Raising a lower bound a few Pauli strings at a time: 6 electrons in 4 orbitals of diaminocarbene with the three bonds at N3 in one plane

Diaminocarbene (CH₄N₂, SMILES N[C]N, with its heavy atoms numbered from the left), with the three bonds at N3 in one plane. Bond lengths in Å: N1–C, C–N3 1.33. We keep 6 electrons in 4 localized RHF/6-31G* orbitals, and freeze the other 18. Filled in the mean field: 1 = π(C–N3), 2 = π(N1–C), 3 = sp(C). Empty: 4 = π*(N1–C–N3).

With 3 up and 3 down electrons there are 16 determinants, which fit in 4 qubits. Qubits 1 and 2 say which orbital has no up electron, as 00, 10, 01 or 11 for orbitals 1 to 4, and qubits 3 and 4 say which has no down electron. In Pauli strings, with rounded coefficients in millihartree and without its constant or any very small terms, H is defined as the average of this sum and its image under the exchange of qubits 1 ↔ 3 and 2 ↔ 4:
−38 X1 + 144 Z1 + 34 X2 + 372 Z2 − 34 X1X2 − 38 X1Z2 + 34 Y1Y2 − 34 Z1X2 − 144 Z1Z2 + 17 X1X3 + 54 Z1Z3 + 16 X1X4 + 14 X1Z4 − 38 Z1X4 − 31 Z1Z4 + 19 X2X4 + 42 X2Z4 + 63 Z2Z4 − 16 X1X2X3 − 30 X1X2Z3 − 28 X1Z2X3 − 7 X1X2X4 − 42 X1X2Z4 − 2 X1Z2X4 + 14 X1Z2Z4 − 2 Y1Y2X3 + 2 Z1X2X3 + 30 Y1Y2Z3 + 42 Y1Y2Z4 + 38 Z1X2Z3 + 64 Z1Z2Z3 − 32 Z1X2X4 − 42 Z1X2Z4 − 30 Z1Z2X4 + 31 Z1Z2Z4 + 19 X1X2X3X4 + 2 X1X2X3Z4 − 32 Y1Y2X3X4 − 38 X1X2Z3Z4 + 17 X1Z2X3Z4 + 16 Y1Y2X3Z4 − 16 X1Z2Z3X4 + 19 Y1Y2Y3Y4 − 7 Y1Y2Z3X4 + 38 Y1Y2Z3Z4 + 19 Z1X2Z3X4 + 30 Z1X2Z3Z4 + 54 Z1Z2Z3Z4

E₀ is the lowest eigenvalue of this H. Its energy is linear in the moments, the expectation values of Pauli strings. As H is real, we can take the state to be real, so that strings with an odd number of Y's have moment zero. We also average the state over the exchange, so that a string and its image have the same moment. Minimizing ⟨H⟩ over all values of the moments that meet a chosen set of necessary conditions is a semidefinite program, and gives a lower bound (the moment or sum-of-squares hierarchy, or bootstrap).

The conditions that we impose are:
- Box bounds: every moment is within ±1.
- The square O†O has ⟨O†O⟩ ≥ 0 for every real combination O of the operators in a chosen basis, so that their moment matrix ⟨A†B⟩ is positive semidefinite. The basis can hold 1 and any string on one or two qubits, times i if it has an odd number of Y's. Products follow from X² = Y² = Z² = 1, XY = iZ, YZ = iX and ZX = iY. A moment enters the program when it first appears in H or in a condition, so a larger basis can bring new unknowns. So we test a candidate on the known part of its matrix, leaving out the operators whose products with it are new moments.

This H is small enough to diagonalize, so we do that first. To make a trial state, we take the main kets of the exact lowest state, and optimize and round their amplitudes. This trial state, which we don't normalize, gives an upper bound. Its kets give the qubits in order, with Z = 1 on 0 and Z = −1 on 1.
ψ = 100|1111⟩ − 8|0101⟩ − 6|0000⟩ − 6|1010⟩ − |1100⟩ + |1110⟩ − |0011⟩ + |1011⟩
Its energy is U ≈ −628.378, and its correlation energy, counted from its first ket, is 13.4. By the gap we mean U minus the lower bound, and by a gain or loss a rise or fall of the lower bound. We also use E₀ to judge our progress and decide when to stop.

We start with these operators in the basis:
Basis: 1, X1, iY1, Z1, X2, iY2, Z2, X3, iY3, Z3, X4, iY4, Z4
The bound is then −1355.

At each step we look for single operators or small groups that would rule out the current minimizer, and shortlist them, mainly by cheap estimates that use ψ. We try each candidate by solving again, and keep the one that raises the bound most per operator. Those that we show or work through are picked afterwards: the winner, and a sample that favours large gains and violations. Choices are made before rounding, and ties or very near ties are broken arbitrarily. Gains, losses and computed bounds follow from the rounded gaps, so a very small gain or loss shows as zero. Moments, matrix entries, weights and other diagnostics are each rounded from unrounded values, so they can disagree in the last digits, or show as zero when small. Numbers are computed in floating point unless they are called proved. Proved bounds are rounded outwards, and the windows between them come from the printed numbers, as do percentages. By the minimizer we mean the optimal moments, taken near their analytic centre if they aren't unique.

The dual solution is a certificate: it writes ⟨H⟩ as the bound plus nonnegative terms, such as weighted squares. A term's slack is its value in ψ, so the slacks add up to the gap and show where the bound, or ψ, falls short. In a tight certificate, an operator's square can therefore have a large weight only if the operator nearly annihilates ψ. A certificate's split into squares isn't unique, so squares that we quote in different places can come from different splits.

Step 1. The gap is 727. We try 50 candidates, and show 12.
Terms with most slack, taking at most one from each block: 54(1 + ⟨Z1Z2Z3Z4⟩) has 108; 42(1 − ⟨X1X2Z4⟩) has 41.
(a) The minimizer has ⟨Z1X2Z3⟩ = −1 (0.02 in ψ; coefficient 38 in ⟨H⟩, counting every term with this moment), ⟨Z1Z2X4⟩ = 1 (0.02 in ψ; coefficient −30 in ⟨H⟩) and ⟨Z1Z4⟩ = 0.59. For O = Z1X4 − 0.9 Z2 + 0.9 Z3,
⟨O†O⟩ = 2.62 − 1.8⟨Z1Z2X4⟩ + 1.8⟨Z1X2Z3⟩ − 1.62⟨Z1Z4⟩ = 2.62 − 1.80 − 1.80 − 0.96 = −1.94, against 1.0 in ψ.
Adding Z1X4 would constrain ⟨Z1X2Z3⟩, ⟨X1X2Z3⟩, ⟨Z1Z2X4⟩ and ⟨Z1X2X4⟩, whose box-bound terms have slack 39 + 29 + 29 + 28 = 125. It gains 134.
(b) For O = X2Z3 + 0.9 Z1 − 0.9 Z4,
⟨O†O⟩ = 2.62 + 1.8⟨Z1X2Z3⟩ − 1.8⟨Z1Z2X4⟩ − 1.62⟨Z1Z4⟩ = 2.62 − 1.80 − 1.80 − 0.96 = −1.94, against 1.0 in ψ.
Adding X2Z3 would constrain ⟨Z1X2Z3⟩, ⟨X1X2Z3⟩, ⟨Z1Z2X4⟩ and ⟨Z1X2X4⟩, whose box-bound terms have slack 39 + 29 + 29 + 28 = 125. It gains 134.
Gains from other candidates: iY1Z2 → 3; Z1X2 → 111; iX1Y3 → 6; Z1X4, Z2X3 and iZ3Y4 → 298; X2X4 → 38; X2Z4 → 132; Z2X4 → 132; X3X4 → 90; Y3Y4 → 65; Z3X4 → 111.
We keep Z1X4. To see why Z1X4 and X4 go together, note that Z1X4|1111⟩ = −X4|1111⟩. So this ket of ψ is annihilated by Z1X4 + X4. Its square averages to 0.040 in ψ, against 1.0 for Z1X4 alone. The new certificate has Z1X4 in the square of X4 + 0.6 Z1X4 − 0.59 iY4 − 0.25 Z2 + …, with weight 99, and its cross terms with Z1X4 supply all of the coefficient −30 of ⟨Z1Z2X4⟩ in ⟨H⟩.

Step 2. The gap is 593. We try 50 candidates, and show 8.
(a) The minimizer has ⟨X1X2Z3Z4⟩ = 1 (−0.02 in ψ; coefficient −38 in ⟨H⟩), ⟨X1X2Z4⟩ = 1 (0.02 in ψ; coefficient −42 in ⟨H⟩) and ⟨Z1⟩ = −0.86. For O = X4 + Z1X4 − Z2X3,
⟨O†O⟩ = 3 + 2⟨Z1⟩ − 2⟨X1X2Z4⟩ − 2⟨X1X2Z3Z4⟩ = 3.00 − 1.72 − 2.00 − 2.00 = −2.72, against 1.0 in ψ.
Adding Z2X3 would bring in the new moment ⟨Z1Z2X3⟩, and constrain ⟨X1X2Z4⟩, ⟨X1X2Z3Z4⟩, ⟨X1Z2X3⟩ and ⟨X1Z2Z4⟩, whose box-bound terms have slack 41 + 39 + 23 + 14 = 117. It gains 112.
(b) The minimizer has ⟨Z1X2X3⟩ = −1 (0.00 in ψ; coefficient 2 in ⟨H⟩) and ⟨Z2⟩ = −0.94. For O = X2 − 0.7 iY2 + 0.7 Z1X3,
⟨O†O⟩ = 1.98 + 1.4⟨Z2⟩ + 1.4⟨Z1X2X3⟩ = 1.98 − 1.32 − 1.40 = −0.74, against 0.60 in ψ.
Adding Z1X3 would bring in the new moments ⟨X1Z2Z3⟩ and ⟨Z1Z2X3⟩, and constrain ⟨Z1X2X3⟩, whose box-bound term has slack 2. It gains 6.
Gains from other candidates: iY1X2 → 7; X1X3 → 42; Z1Z3 → 7; Z1Z3 and Z2Z4 → 128; iY1Z4 → 48; Z2X4 → 90.
We keep Z2X3. Note that Z2X3|1111⟩ = −X3|1111⟩. So this ket of ψ is annihilated by Z2X3 + X3. Its square averages to 0.029 in ψ, against 1.0 for Z2X3 alone. The new certificate has Z2X3 in the square of X3 + 0.95 Z2X3 − 0.52 X4 − 0.47 Z1X4 + …, with weight 43, and its cross terms with Z2X3 supply all of the coefficient −42 of ⟨X1X2Z4⟩ in ⟨H⟩.

Step 3. The gap is 481. We try 50 candidates, and show 10.
Terms with most slack: 54(1 + ⟨Z1Z2Z3Z4⟩) has 108; 42(1 + ⟨Y1Y2Z4⟩) has 41; 42(1 − ⟨Z1X2Z4⟩) has 41.
(a) The minimizer has ⟨X1Z2X4⟩ = 1 (0.00 in ψ; coefficient −2 in ⟨H⟩), ⟨Z1X2X3⟩ = −1 (0.00 in ψ; coefficient 2 in ⟨H⟩) and ⟨Z1Z4⟩ = 0.63. For O = X1X4 − 0.9 Z2 + 0.9 Z3,
⟨O†O⟩ = 2.62 − 1.8⟨X1Z2X4⟩ + 1.8⟨Z1X2X3⟩ − 1.62⟨Z1Z4⟩ = 2.62 − 1.80 − 1.80 − 1.02 = −2.00, against 1.0 in ψ.
Adding X1X4 would constrain ⟨X1X2X3⟩, ⟨X1X2X4⟩, ⟨X1Z2X4⟩, ⟨Z1X2X3⟩ and ⟨X1X2X3Z4⟩, whose box-bound terms have slack 16 + 7 + 2 + 2 + 2 = 29. It gains 25.
(b) The minimizer has ⟨Z1X2Z4⟩ = 1 (0.02 in ψ; coefficient −42 in ⟨H⟩), ⟨Z2⟩ = −0.92 and ⟨Z1X2⟩ = 0.11. For O = Z2X3 + 0.8 iY3X4 + 0.7 X3,
⟨O†O⟩ = 2.13 − 1.6⟨Z1X2Z4⟩ + 1.4⟨Z2⟩ − 1.12⟨Z1X2⟩ = 2.13 − 1.60 − 1.29 − 0.12 = −0.88, against 0.74 in ψ.
Adding iY3X4 would bring in the new moments ⟨Y1X2Y3⟩ and ⟨Y1X2Y4⟩, and constrain ⟨Z1X2Z4⟩, whose box-bound term has slack 41. It gains 35.
Gains from other candidates: Z1X2 → 51; Z1Z4 and Z2Z3 → 186; X2X3 → 25; iZ2Y3 → 50; Z2Z3 → 83; X2Z4 → 50; iY3Z4 → 39; iZ3Y4 → 52.
We keep Z1Z4 and Z2Z3. Note that Z1Z4|1111⟩ = −Z1|1111⟩. So this ket of ψ is annihilated by Z1Z4 + Z1. Its square averages to 0.029 in ψ, against 1.0 for Z1Z4 alone. The new certificate has Z1Z4 in the square of Z1Z4 + 0.96 Z1 + 0.87 Z2Z3 − 0.61 X2 + …, with weight 31, and its cross terms with Z1Z4 supply −38 of the coefficient −42 of ⟨Z1X2Z4⟩ in ⟨H⟩.

Step 4. The gap is 294.6. We try 50 candidates, and show 14.
Terms with most slack: 42(1 + ⟨Y1Y2Z4⟩) has 41; 38(1 + ⟨Y1Y2Z3Z4⟩) has 39; 30(1 + ⟨Y1Y2Z3⟩) has 29.
(a) The minimizer has ⟨Y1Y2Z4⟩ = −1 (−0.02 in ψ; coefficient 42 in ⟨H⟩), ⟨Y1Y2X3⟩ = 1 (0.00 in ψ; coefficient −2 in ⟨H⟩), ⟨X1⟩ = −0.01, ⟨Z2⟩ = −0.93, ⟨X1Z2⟩ = 0.04 and ⟨Y1Y2⟩ = −0.13. For O = Z4 + Y1Y2 − 0.6 X3 + 0.6,
⟨O†O⟩ = 2.72 + 2⟨Y1Y2Z4⟩ − 1.2⟨X1Z2⟩ + 1.2⟨Z2⟩ − 1.2⟨Y1Y2X3⟩ + 1.2⟨Y1Y2⟩ − 0.72⟨X1⟩ = 2.72 (diagonal) − 4.51 (cross terms) = −1.79, against 1.5 in ψ.
Adding Y1Y2 would bring in the new moment ⟨Y1Y2X4⟩, and constrain ⟨Y1Y2Z4⟩, ⟨Y1Y2Z3⟩ and ⟨Y1Y2X3⟩, whose box-bound terms have slack 41 + 29 + 2 = 72. It gains 60.5.
(b) The minimizer has ⟨X1X2X3⟩ = 1 (0.00 in ψ; coefficient −16 in ⟨H⟩) and ⟨X2X4⟩ = −0.31. For O = X1X3 − 0.8 X2 − 0.8 X4,
⟨O†O⟩ = 2.28 − 3.2⟨X1X2X3⟩ + 1.28⟨X2X4⟩ = 2.28 − 3.20 − 0.40 = −1.32, against 2.1 in ψ.
Adding X1X3 would constrain ⟨X1X2X3⟩, whose box-bound term has slack 16. It gains 23.5.
Gains from other candidates: iX1Y2 → 49.8; iY1Z2 → 5.9; Z1X2 → 5.4; iY1Z3 and iY2Z4 → 120.3; X1X4 → 40.2; iX1Y4 → 2.4; iY1Z4 and iY2Z3 → 106.7; iZ1Y4 and iZ2Y3 → 113.4; X2X3 → 38.1; X2X4 → 14.5; iY2X4 → 13.7; Y3Y4 → 60.0.
We keep Y1Y2.

In tables, O combines the new operators, and perhaps some already in the basis, so that its square has a negative average at the minimizer.

Step 5. The gap is 234.1. We try 50 candidates, and show 10.
The off-diagonal moments that lower the minimizer's energy most, relative to ψ, are ⟨Y1Y2Z3Z4⟩ = −1 (0.02 in ψ; coefficient 38 in ⟨H⟩), ⟨Y1Y2X3X4⟩ = 1 (0.13 in ψ; coefficient −32 in ⟨H⟩), ⟨X1X2X3X4⟩ = −1 (−0.11 in ψ; coefficient 19 in ⟨H⟩) and ⟨Y1Y2Y3Y4⟩ = −1 (−0.11 in ψ; coefficient 19 in ⟨H⟩).
add | O | ⟨O†O⟩ | in ψ | gain
X1X2 | X1X2 − 0.6 X4 + 0.6 Y1Y2 − 0.5 X3 | −1.3 | 0.79 | 35.6
iZ1Y2 | iZ1Y2 + 0.8 Z2X3 + 0.7 iY2 | −0.84 | 0.76 | 8.0
iY1X3 | Z1X4 − 0.8 iY1X3 + 0.7 X4 | −0.69 | 0.76 | 22.7
Z1X3 | X2 + Z1X3 − 0.7 Z2X3 − 0.6 iY2 | −1.7 | 0.30 | 10.6
X1X4 | Z2 − X1X4 + Z2Z3 | −2.7 | 1.0 | 38.8
X2X3 | Z4 + Z1Z4 − X2X3 | −2.7 | 1.0 | 36.7
iZ2Y3 | iY4 + 0.9 iZ2Y3 + 0.8 Z1X4 − 0.8 Z2X3 − 0.4 iY2 | −0.43 | 0.17 | 13.4
X3X4 | X3X4 − 0.6 X1 − 0.6 X2 − 0.6 Y1Y2 | −1.4 | 1.9 | 39.8
iX3Y4 | Z4 + 0.8 Z2Z3 + 0.6 Z1Z4 + 0.4 Z2 − 0.4 iX3Y4 + 0.3 Y1Y2 | −0.068 | 0.31 | 5.6
Z3Z4 | Z3Z4 + 0.8 Z3 + 0.8 Y1Y2 | −1.2 | 0.71 | 35.1
We keep X3X4.

Step 6. The gap is 194.3. We try 51 candidates, and show 9.
Terms with most slack: 38(1 + ⟨Y1Y2Z3Z4⟩) has 39; the square of Z4 + 0.96 Z2Z3 + 0.79 Z1Z4 + 0.87 + … with weight 29 has 31; 19(1 + ⟨X1X2X3X4⟩) has 17.
add | O | ⟨O†O⟩ | in ψ | gain
Z1Z2, Y3Y4 | Z1Z2 + Y3Y4 + 0.6 Z1 + 0.6 Y1Y2 | −1.8 | 1.4 | 40.1
X1X4 | Z2 − X1X4 + Z2Z3 | −2.8 | 1.0 | 19.9
X2X3 | Z4 + Z1Z4 − X2X3 | −2.8 | 1.0 | 16.3
Y2Y3 | Z3 + Y1Y2 − 0.8 X3X4 + 0.5 Z2Z3 − 0.4 Y2Y3 + 0.5 | −0.080 | 1.5 | 1.1
iY2Z4 | Z2X3 + 0.7 X3 − 0.7 iY2Z4 | −0.73 | 0.60 | 4.2
iY3X4 | X3X4 − 0.7 Y1Y2 − 0.7 iY3X4 | −0.53 | 0.43 | 11.6
iY3Z4 | X3 + 0.9 iY3Z4 + 0.4 X1 | −0.10 | 0.085 | 3.7
iZ3Y4 | X4 + 0.7 iZ3Y4 + 0.3 X2 − 0.3 iY4 | −0.058 | 0.053 | 3.0
Z3Z4 | Z3Z4 + 0.8 Y1Y2 + 0.7 Z3 | −0.89 | 0.76 | 36.5
We keep Z3Z4. Note that Z3Z4|1111⟩ = |1111⟩. So this ket of ψ is annihilated by Z3Z4 − 1. Its square averages to 0.040 in ψ, against 1.0 for Z3Z4 alone. The new certificate has Z3Z4 in the square of Z3Z4 + 0.44 Z3 + 0.3 Y1Y2 − 0.71 + …, with weight 63, and its cross terms with Z3Z4 supply all of the coefficient 38 of ⟨Y1Y2Z3Z4⟩ in ⟨H⟩.

Step 7. The gap is 157.8. We try 51 candidates, and show 13.
(a) The minimizer has ⟨X1Z2Z3X4⟩ = 1 (0.00 in ψ; coefficient −16 in ⟨H⟩), ⟨X1Z2X4⟩ = 1 (0.00 in ψ; coefficient −2 in ⟨H⟩) and ⟨Z1⟩ = −0.92. For O = Z4 + Z1Z4 − X2X3,
⟨O†O⟩ = 3 + 2⟨Z1⟩ − 2⟨X1Z2X4⟩ − 2⟨X1Z2Z3X4⟩ = 3.00 − 1.84 − 2.00 − 2.00 = −2.84, against 1.0 in ψ.
Adding X2X3 would bring in the new moment ⟨X1X2Z3X4⟩, and constrain ⟨X1Z2Z3X4⟩, ⟨X1Z2X4⟩ and ⟨Z1X2X3⟩, whose box-bound terms have slack 16 + 2 + 2 = 20. It gains 18.9.
(b) The minimizer has ⟨Y1Y2X3Z4⟩ = −1 (0.00 in ψ; coefficient 16 in ⟨H⟩) and ⟨Z1Z2⟩ = 0.98. For O = X3Z4 − 0.6 X2 + 0.6 iY3 + 0.6 Y1Y2,
⟨O†O⟩ = 2.08 − 1.2⟨X1Z2X4⟩ − 1.2⟨Z1Z2⟩ + 1.2⟨Y1Y2X3Z4⟩ = 2.08 − 1.20 − 1.18 − 1.20 = −1.50, against 0.91 in ψ.
Adding X3Z4 would constrain ⟨Y1Y2X3Z4⟩ and ⟨X1Z2X4⟩, whose box-bound terms have slack 16 + 2 = 18. It gains 21.6.
Gains from other candidates: X1X2 and iY1X2 → 34.9; X1Z2, X1Z3 and Z3X4 → 38.2; iY1X2 → 19.6; iZ1Y2 → 7.0; Z1X3 → 9.2; Z1Z3 → 5.4; Z1Z3 and X2X4 → 29.5; X1X4 → 20.5; iY1Z4 → 2.5; iX2Y4 → 9.8; Y3Y4 → 3.4.
We keep X3Z4. Note that X3Z4|1111⟩ = −iY3|1111⟩. So this ket of ψ is annihilated by X3Z4 + iY3. Its square averages to 0.040 in ψ, against 1.0 for X3Z4 alone. The new certificate has X3Z4 in the square of iY3 + 0.78 X3Z4 − 0.33 Z1X4 + 0.23 Y1Y2 + …, with weight 45, and its cross terms with X3Z4 supply all of the coefficient 16 of ⟨Y1Y2X3Z4⟩ in ⟨H⟩.

Step 8. The gap is 136.2. We try 50 candidates, and show 8.
Terms with most slack: the square of Z4 + 0.84 Z3Z4 + 0.8 Y1Y2 − 0.73 X3X4 + … with weight 28 has 31; 19(1 + ⟨X1X2X3X4⟩) has 17; 19(1 + ⟨Y1Y2Y3Y4⟩) has 17.
(a) The minimizer has ⟨Z1Z2Z3Z4⟩ = 0.67 (1.00 in ψ), ⟨Z1Z2Z3⟩ = −0.77 (−0.99 in ψ), ⟨Z1⟩ = −0.91, ⟨Z1Z2⟩ = 0.94 and ⟨Z1Z2Z4⟩ = −0.85. For O = Z1Z3 − 0.9 Z1Z4 − 0.8 Z2Z3 − 0.7 Z4,
⟨O†O⟩ = 2.94 − 3.4⟨Z1Z2⟩ − 1.4⟨Z1Z2Z3⟩ + 1.44⟨Z1Z2Z3Z4⟩ + 1.26⟨Z1⟩ + 1.12⟨Z1Z2Z4⟩ = 2.94 − 3.20 + 1.08 + 0.96 − 1.15 − 0.95 = −0.32, against 0.095 in ψ.
Adding Z1Z3 gains 4.7.
(b) The minimizer has ⟨Y1Y2X3X4⟩ = 0.82 (0.13 in ψ; coefficient −32 in ⟨H⟩). For O = Y1Y2 + 0.7 iX1Y2 − 0.7 X3X4,
⟨O†O⟩ = 1.98 + 1.4⟨Z1⟩ − 1.4⟨Y1Y2X3X4⟩ = 1.98 − 1.27 − 1.15 = −0.44, against 0.43 in ψ.
Adding iX1Y2 would bring in the new moments ⟨X1Y2Y3⟩ and ⟨X1Y2Y4⟩. It gains 20.4.
Gains from other candidates: X1Z2, Z1X2 and Z3X4 → 58.6; iY1X2 → 19.7; Z1X2 → 20.1; X1X4 → 19.4; iX3Y4 → 17.7; Z3X4 → 13.3.
We keep iX1Y2.

Step 9. The gap is 115.8. We try 49 candidates, and show 8.
Off the diagonal, the energy is lowered most by ⟨X1X2X3X4⟩ = −1 (−0.11 in ψ; coefficient 19 in ⟨H⟩), ⟨Y1Y2Y3Y4⟩ = −1 (−0.11 in ψ; coefficient 19 in ⟨H⟩), ⟨Z1X2Z3X4⟩ = −1 (−0.11 in ψ; coefficient 19 in ⟨H⟩) and ⟨X1Z2Z3X4⟩ = 1 (0.00 in ψ; coefficient −16 in ⟨H⟩).
add | O | ⟨O†O⟩ | in ψ | gain
X1X2 | X1X2 − 0.6 iX1Y2 + 0.6 X3X4 + 0.6 X3Z4 | −1.4 | 0.77 | 19.6
X1Z2, Z1X2, Z3X4 | X1Z2 − Z1X2 + X3Z4 − Z3X4 | −4.0 | 3.4 | 58.9
Z1X2 | X3 + Z1X2 + 0.6 iY2 + 0.6 Z2X3 | −1.5 | 0.36 | 20.0
Z1Z2 | Z1Z2 + Z3Z4 − 1.7 | −0.25 | 0.22 | 4.6
X1X4 | X1X4 + Z2X3 + 0.6 X3 + 0.6 Z3 | −1.6 | 1.5 | 18.7
Z2Z4 | Z2Z4 − 0.6 Z1Z4 − 0.6 Z2Z3 | −0.086 | 0.088 | 3.4
iX3Y4 | X3X4 − 0.9 iX3Y4 − 0.4 Y1Y2 + 0.1 Z2Z3 | −0.046 | 0.10 | 4.4
Z3X4 | Z3X4 + 0.6 X1 − 0.6 Y1Y2 + 0.5 X4 | −1.3 | 1.0 | 14.2
We keep Z1X2. The new certificate has Z1X2 in the square of iY2 − 0.7 X2 − 0.57 iY3 − 0.42 X3Z4 + 0.41 Z1X2 + …, with weight 47, and its cross terms with Z1X2 supply all of the coefficient −16 of ⟨X1Z2Z3X4⟩ in ⟨H⟩.

Steps 10 to 22, showing only what we keep:
step | gap | add | O | ⟨O†O⟩ | in ψ | gain
10 | 95.8 | Z3X4 | Z3X4 − 0.6 Y1Y2 + 0.6 Z1X2 + 0.5 iY4 | −1.3 | 0.86 | 25.5
11 | 70.3 | X1X2 | X1X2 − 0.6 iX1Y2 + 0.6 X3X4 + 0.6 X3Z4 | −1.5 | 0.77 | 19.9
12 | 50.4 | Y3Y4 | Y1Y2 + 0.7 iX1Y2 + 0.7 Y3Y4 | −0.69 | 0.46 | 14.3
13 | 36.1 | X1Z4 | X1Z4 + 0.8 Z2X3 + 0.6 iY1 | −0.62 | 0.58 | 12.9
14 | 23.15 | Z1X3 | iY3 − Z1X3 + 0.9 Z2X3 + 0.9 X3Z4 − 0.6 iY1 | −0.43 | 0.18 | 6.76
15 | 16.39 | X2X4 | Z1 + Z3 + Z1Z4 + Z2Z3 − 0.5 X2X4 | −0.23 | 0.11 | 5.81
16 | 10.58 | X1X3, Z2Z4 | Z2Z4 − 0.5 Z1Z4 − 0.5 Z2Z3 + 0.3 X1X3 + 0.3 X2X4 | −0.10 | 0.044 | 6.04
17 | 4.54 | iY1X2 | Y1Y2 − 0.9 X1X2 + 0.9 iX1Y2 + 0.9 iY1X2 + 0.3 Y3Y4 | −0.033 | 0.016 | 2.17
18 | 2.372 | iX2Y4 | X2X4 − 0.9 iX2Y4 − 0.9 Z3Z4 + 0.3 X1X3 + 1 | −0.043 | 0.0059 | 0.862
19 | 1.510 | iZ1Y4 | iY2 + iZ1Y4 + 0.95 Z1X2 − 0.9 X4 − 0.9 Z1X4 + 0.84 iY4 | −0.026 | 0.0076 | 0.674
20 | 0.836 | Z1Z3 | Z1Z3 − 0.9 Z1Z4 − 0.85 Z2Z3 + 0.74 Z2Z4 + 0.3 X1X3 + 0.2 X2X4 | −0.015 | 0.0041 | 0.381
21 | 0.455 | iY2X4 | X2X4 − 0.5 iX2Y4 − 0.5 iY2X4 + 0.15 X1X3 − 0.13 Z2 | −0.0028 | 0.00085 | 0.257
22 | 0.198 | X2X3 | (no short one found with round coefficients and a sizeable violation) | – | – | 0.108

With 24 operators added, the bound is −628.468 and the gap is 0.090. We stop here, because little is left to gain in this way.

Putting every allowed operator into the basis would leave a gap of 0.053.

To see which of the first 18 choices still matter, we take each out of the final basis in turn:
operators | gain when added | loss if removed now
Z1X4 | 134 | 0.468
Z2X3 | 112 | 0.097
Z1Z4, Z2Z3 | 186 | 2.019
Y1Y2 | 60.5 | 73.4
X3X4 | 39.8 | 0.472
Z3Z4 | 36.5 | 40.3
X3Z4 | 21.6 | 16.68
iX1Y2 | 20.4 | 0.904
Z1X2 | 20.0 | 1.012
Z3X4 | 25.5 | 0.045
X1X2 | 19.9 | 1.578
Y3Y4 | 14.3 | 17.80
X1Z4 | 12.9 | 0.017
Z1X3 | 6.76 | 0.016
X2X4 | 5.81 | 2.617
X1X3, Z2Z4 | 6.04 | 4.96
iY1X2 | 2.17 | 0.255
iX2Y4 | 0.862 | 0.254

A cheaper search takes the candidate with the highest score per operator at each step, without trying the others. Let −v be the lowest eigenvalue that the candidate's block would have at the minimizer, and s the average in ψ of that eigenvector's square. From the same start, each score picks up to 13 operators, and stops sooner if it finds no candidate that fits. These are its picks, and the gap after each:
By the violation v: Z1X2 → 616; X3Z4 → 565; X1X2 → 471; Z3Z4 → 358; Y1Y2 → 251.8; Z1Z2 → 146.7; Y3Y4 → 121.6; Z3X4 → 106.4; X1Z2 → 94.2; iX1Y2 → 41.2; X3X4 → 27.80; iY1X3 → 19.01; iY2X4 → 10.47.
By the relative violation v/(v + s): Z1Z2 → 687; Z3Z4 → 580; iY2Z4 → 487; iY1Z3 → 420; iY1Z4 → 405; iY2Z3 → 367; X1Z4 → 297.5; X2Z3 → 199.8; Z1Z4 → 169.5; Z1X3 → 167.2; X2Z4 → 148.6; Z2X3 → 134.3; Z1X4 → 117.5.
By their product v²/(v + s): Z1X2 → 616; X3Z4 → 565; Z1X4 → 496; Z2X3 → 414; iY1X3 → 389; iY2Z4 → 327; iY1Z3 → 258.7; Z1Z2 and Z3Z4 → 117.8; X1Z2 → 102.7; iY2X4 → 78.0; Z3X4 → 59.3; X3X4 → 57.3.
The search above left 36.1 after 13 operators.

The sum-of-squares certificate for the conditions that we chose, rounded to rational numbers and verified in exact arithmetic, proves E₀ ≥ −628.468. These are some of its main squares:
weight | operator | slack
90 | X2X4 − 0.46 iX2Y4 − 0.44 iY2X4 − 0.3 Z1Z4 + … | 0.026
56 | iX1Y2 − 0.81 X1X2 + 0.65 Y1Y2 + 0.46 iY1X2 + … | 0.012
32 | iZ1Y4 + 0.95 Z1X2 + 0.9 iY2 − 0.63 X4 + … | 0.032
16 | Z2Z4 − 0.78 Z2Z3 − 0.75 Z1Z4 − 0.56 Y1Y2 + … | 0.013
9.0 | Z1Z3 − 0.88 Z3 + 0.81 Z4 − 0.66 Z1Z4 + … | 0.005
2.8 | iY3 + 0.92 X3Z4 − 0.79 X1 + 0.67 iY1 + … | 0.002

With the trial state, we have proved −628.468 ≤ E₀ ≤ −628.377, a window of 0.091, or 0.68% of ψ's correlation energy. Our earlier diagonalization gave E₀ ≈ −628.431, so the lower bound is off by 0.037 and the upper by 0.054.